Certified correlations of a spin-(½, 1, ½) Heisenberg strip with three sites and three triangles per cell

Each cell n ∈ ℤ has spins aₙ, bₙ and cₙ of lengths ½, 1 and ½ (ħ = 1), and

H = Σₙ [aₙ·bₙ + bₙ·cₙ + aₙ·cₙ + aₙ·aₙ₊₁ + cₙ·cₙ₊₁ + cₙ·aₙ₊₁].

Bound the mean of O = bₙ·aₙ₊₁, averaged over n, in every ground state, and then other correlations.

Bounds are rounded outwards (lower ones down, upper ones up). Widths come from the printed bounds.

The spectrum of O runs from −1 to 0.5. A matrix-product state of bond dimension χ = 48 has energy at most U = −2.1776 per cell. A ground state of H is a trial state for H + tΣₙO, so if that operator's energy is at least L(t), then t⟨O⟩ ≥ L(t) − U.

For t = 0.5, that operator is the sum of the translates of

K = a₂·b₂ + b₂·c₂ + a₂·c₂ + a₂·a₃ + c₁·c₂ + 0.4 c₁·a₂ + 0.6 c₂·a₃ + 0.5 b₂·a₃.

The sectors of K begin at −2.096 for total spin 0, −2.208 for 1, −0.556 for 2 and 2.25 for 3. So ⟨O⟩ ≥ (−2.208 + 2.1776)/0.5 ≥ −0.061.

Averaged over translations, any state's density matrix on the consecutive sites b₁, c₁, a₂, b₂, c₂, a₃, b₃, c₃, a₄ (written b₁…a₄) has equal marginals on its first and last six spins. Minimizing the energy over all such matrices, at round values of t picked with hindsight from the optimization below, gives:

t | L(t) | ⟨O⟩
−5 | −4.622 | ≤ 0.489
−2 | −3.150 | ≤ 0.487
−1 | −2.672 | ≤ 0.495
0.2 | −2.1353 | ≥ 0.211
0.5 | −2.017 | ≥ 0.321
1 | −1.962 | ≥ 0.215

With t optimized for each side, and shown rounded, the interval closes as follows. Each row rests on separate certificates, which are not printed. At infinite t, H drops out, which leaves a bound on O alone, such as an end of its spectrum. Widths are fractions of the operator's spectral range.

best cluster tried of each length, by L(0) | L(0) | best t (lower, upper) | ⟨O⟩ | width | time
c₁…a₃ | −2.445 | 0.632, −∞ | 0.037 to 0.5 | 31% | 0.06 s
a₁…c₂ | −2.445 | 0.735, −∞ | 0.097 to 0.5 | 27% | 0.1 s
b₁…b₃ | −2.302 | 0.747, −21 | 0.179 to 0.5 | 21% | 0.2 s
a₁…b₃ | −2.261 | 0.6628, −11 | 0.260 to 0.499 | 16% | 0.3 s
b₁…a₄ | −2.220 | 0.677, −2.3 | 0.330 to 0.486 | 10% | 1 s

Without any U, b₁…a₄ allows −1 to 0.5; with U = −1.49999 (χ = 1), −0.453 to 0.5; with U = −1.999 (χ = 2), 0.110 to 0.5; with U = −2.12 (χ = 4), 0.254 to 0.499; with U = −2.164 (χ = 8), 0.311 to 0.491.

The same method bounds other means. The last two columns, from the density matrix that gives L(0) and from the trial state, are uncertified.

operator | spectral range | proved on b₁…a₄ | width | at L(0) | trial state
aₙ·bₙ | 1.5 | −0.940 to −0.657 | 19% | −0.826 | −0.822
aₙ·cₙ | 1 | 0.185 to 0.25 | 6.5% | 0.238 | 0.229
aₙ·aₙ₊₁ | 1 | −0.370 to −0.150 | 22% | −0.271 | −0.247
cₙ·aₙ₊₁ | 1 | −0.382 to −0.156 | 23% | −0.271 | −0.269
bₙ·aₙ₊₁ | 1.5 | 0.330 to 0.486 | 10% | 0.429 | 0.412
bₙ·bₙ₊₁ | 3 | −1.230 to −0.763 | 16% | −1.036 | −0.906
aₙ·bₙ₊₁ | 1.5 | 0.254 to 0.482 | 15% | 0.407 | 0.330
cₙ·aₙ₊₂ | 1 | 0.074 to 0.228 | 15% | 0.178 | 0.140
aₙ·cₙ₊₁ | 1 | −0.294 to −0.039 | 26% | −0.168 | −0.114

These averages over n have consequences. The spins aₙ and bₙ are entangled for at least some n, as −0.657 < −0.5, the limit for separable states. The term aₙ·cₙ has a positive mean energy, at least 0.185.